Frustrated array of π junctions on the body-centred tetragonal lattice: moment bootstrap

On the infinite body-centred tetragonal lattice (square layers, each site above the centre of a square), each site has a phase θ and an integer charge n = −i∂/∂θ. A site has 4 in-plane bonds and 8 interlayer bonds. With θ_ij = θ_i − θ_j,
H = ½ Σ n_i² + ¼ Σ_in-plane cos θ_ij + (1/16) Σ_interlayer cos θ_ij.
Bound the ground-state energy per site, e.

Bounds and proved ranges are rounded outwards (lower ends down, upper ends up). Gaps come from the rounded bounds.

A first lower bound is an uncertainty relation. Let C + iS = −¼ Σ_in-plane exp i(θ − θ_j) − (1/16) Σ_interlayer exp i(θ − θ_j) around a site, so that C² + S² ≤ 9/4. For A = n − i(1/2)S, A†A ≥ 0 reads n² ≥ ½C − ¼S². A site's energy is at least ½n² − ½C ≥ (1/8)C² − ¼C − 9/32, so e ≥ −13/32.

Trial states give the upper bounds −0.0747 from a mean-field product with |⟨exp iθ⟩| = 0.68; −0.0820 from a product of clusters of 4 sites.

The bootstrap works with the moments of a large periodic lattice's ground state, which stays a ground state when averaged over the space group, complex conjugation, the global phase and (θ, n) → (−θ, −n). Let 1 be a neighbour of site 0 across an in-plane bond and 2 be a neighbour across an interlayer bond, with a prime for another such neighbour, and average over the choices. Products are Weyl-ordered. Then
e = ½⟨n²⟩ + ½⟨cos(θ₀ − θ₁)⟩ + ¼⟨cos(θ₀ − θ₂)⟩.
Minimizing this under constraints that the ground state obeys gives a lower bound. For any operators O, the matrix ⟨O†O′⟩ is positive (positivity), and ⟨[H, O]⟩ = 0 (stationarity). As no O can lower the energy, the matrix G(O, O′) = ½⟨O†[H, O′] + O′†[H, O]⟩ is positive too (stability). For example,
⟨[H, n₀ exp i(θ₀ − θ₁)]⟩ = 1/8 + (3/8)⟨cos(θ₁ − θ₁′)⟩ + ¼⟨cos(θ₁ − θ₂)⟩ − ⟨n₀n₁ cos(θ₀ − θ₁)⟩ + ⟨n₀² cos(θ₀ − θ₁)⟩ − (1/8)⟨cos(2θ₀ − 2θ₁)⟩ − (3/8)⟨cos(2θ₀ − θ₁ − θ₁′)⟩ − ¼⟨cos(2θ₀ − θ₁ − θ₂)⟩ = 0
⟨[H, n₀ exp i(θ₀ − θ₂)]⟩ = 1/32 + ½⟨cos(θ₁ − θ₂)⟩ + (7/32)⟨cos(θ₂ − θ₂′)⟩ − ⟨n₀n₂ cos(θ₀ − θ₂)⟩ + ⟨n₀² cos(θ₀ − θ₂)⟩ − (1/32)⟨cos(2θ₀ − 2θ₂)⟩ − ½⟨cos(2θ₀ − θ₁ − θ₂)⟩ − (7/32)⟨cos(2θ₀ − θ₂ − θ₂′)⟩ = 0
G(n, n) = −½⟨cos(θ₀ − θ₁)⟩ − ¼⟨cos(θ₀ − θ₂)⟩
G(exp(iθ), exp(iθ)) = 1/2
G(n exp(iθ), n exp(iθ)) = 1/8 + (3/2)⟨n²⟩ − ½⟨cos(θ₀ − θ₁)⟩ − ¼⟨cos(θ₀ − θ₂)⟩
G(exp(iθ), n exp(iθ)) = 1/4 + ⟨n²⟩

The first rung is positivity for the operators 1, n₀, and n_j and exp ±iθ_0j for the 12 neighbours j of site 0. Later rungs add stationarity and stability, which grow with the moments in use, and these groups of operators (not counting any that the first rung has):
phases (13 operators): exp iθ within one step
doubles (24 operators): exp 2iθ_ij on bonds at site 0
kicks (74 operators): exp iθ_i times 1, n_i, n_j or exp iθ_ij on the same bonds
currents (48 operators): n_i exp ±iθ_ij there
Each dual certificate is checked in interval arithmetic. Its residual is controlled by a priori bounds from ⟨n²⟩ ≤ 1.6, which holds because e is at most the energy of n = 0.

Each row keeps the earlier constraints. Where there was a choice, the first column shows the gap that each candidate would leave, and the best was taken. Gaps to −0.0820 are relative to the best trial state's gain over the state n = 0, which is 0.0820.
gap if added | added | moments | largest matrix | e ≥ | gap | seconds (other candidates excluded)
– | first rung | 28 | 38 | −0.1934 | 136% | 0.03
phases 136%, doubles 96%, kicks 71%, currents 71%, stationarity 136%, stability 136% | kicks | 101 | 74 | −0.1400 | 71% | 0.1
phases 71%, doubles 71%, currents 71%, stationarity 69%, stability 70% | stationarity | 101 | 74 | −0.1386 | 69% | 0.2
phases 69%, doubles 69%, currents 67%, stability 65% | stability | 688 | 74 | −0.1354 | 65% | 3
phases 65%, doubles 63%, currents 59% | currents | 688 | 86 | −0.1301 | 59% | 5
phases 59%, doubles 58% | doubles | 949 | 110 | −0.1294 | 58% | 8
– | phases | 949 | 110 | −0.1294 | 58% | 12
The last rung has 89 stationarity equations. Its gap is 66% without stability, 63% without currents, 63% without stationarity, 59% without doubles and still 58% without kicks or without phases.

Some optimal moments of the first and last rungs follow. They are uncertified, and quantities at an optimum use their unrounded values. Extremizing a moment on the last rung, with the energy held below the best trial state's, proves a range for it. A dash marks a first-rung moment that isn't in e, or a range that wasn't calculated.
moment | first rung | last rung | proved range
⟨n²⟩ | 0.19 | 0.25 | 0.10 to 0.46
⟨cos(θ₀ − θ₁)⟩ | −0.56 | −0.49 | −0.62 to −0.23
⟨cos(θ₀ − θ₂)⟩ | −0.04 | −0.03 | −0.13 to 0.07
⟨n₀n₁⟩ | – | −0.057 | –
⟨cos(2θ₀ − 2θ₁)⟩ | – | 0.084 | –
At the last optimum, G(exp(iθ), n exp(iθ))² ≤ G(exp(iθ), exp(iθ)) G(n exp(iθ), n exp(iθ)) reads 0.499² ≤ 0.500 × 0.752. In all, −0.1294 ≤ e ≤ −0.0820. Fitted to the last rung's moments, the operator A ≈ n₀ + 0.25i Σ_in-plane sin θ_0j + 0.047i Σ_interlayer sin θ_0j + 0.0065i Σ_in-plane sin 2θ_0j − 0.0004i Σ_interlayer sin 2θ_0j has ⟨A†A⟩ = 0.0017 before rounding, against 0.25 for its first term alone, so its square is a nearly tight constraint.

With kicks, stationarity, stability, currents and doubles added, at other Josephson couplings:
factor | e ≥ | trial state's e | ⟨n²⟩
1/4 | −0.0055 | −0.0019 | 0.007 to 0.036
1/2 | −0.030 | −0.007 | 0.02 to 0.20
2 | −0.425 | −0.371 | 0.34 to 0.66
4 | −1.147 | −1.079 | 0.66 to 0.93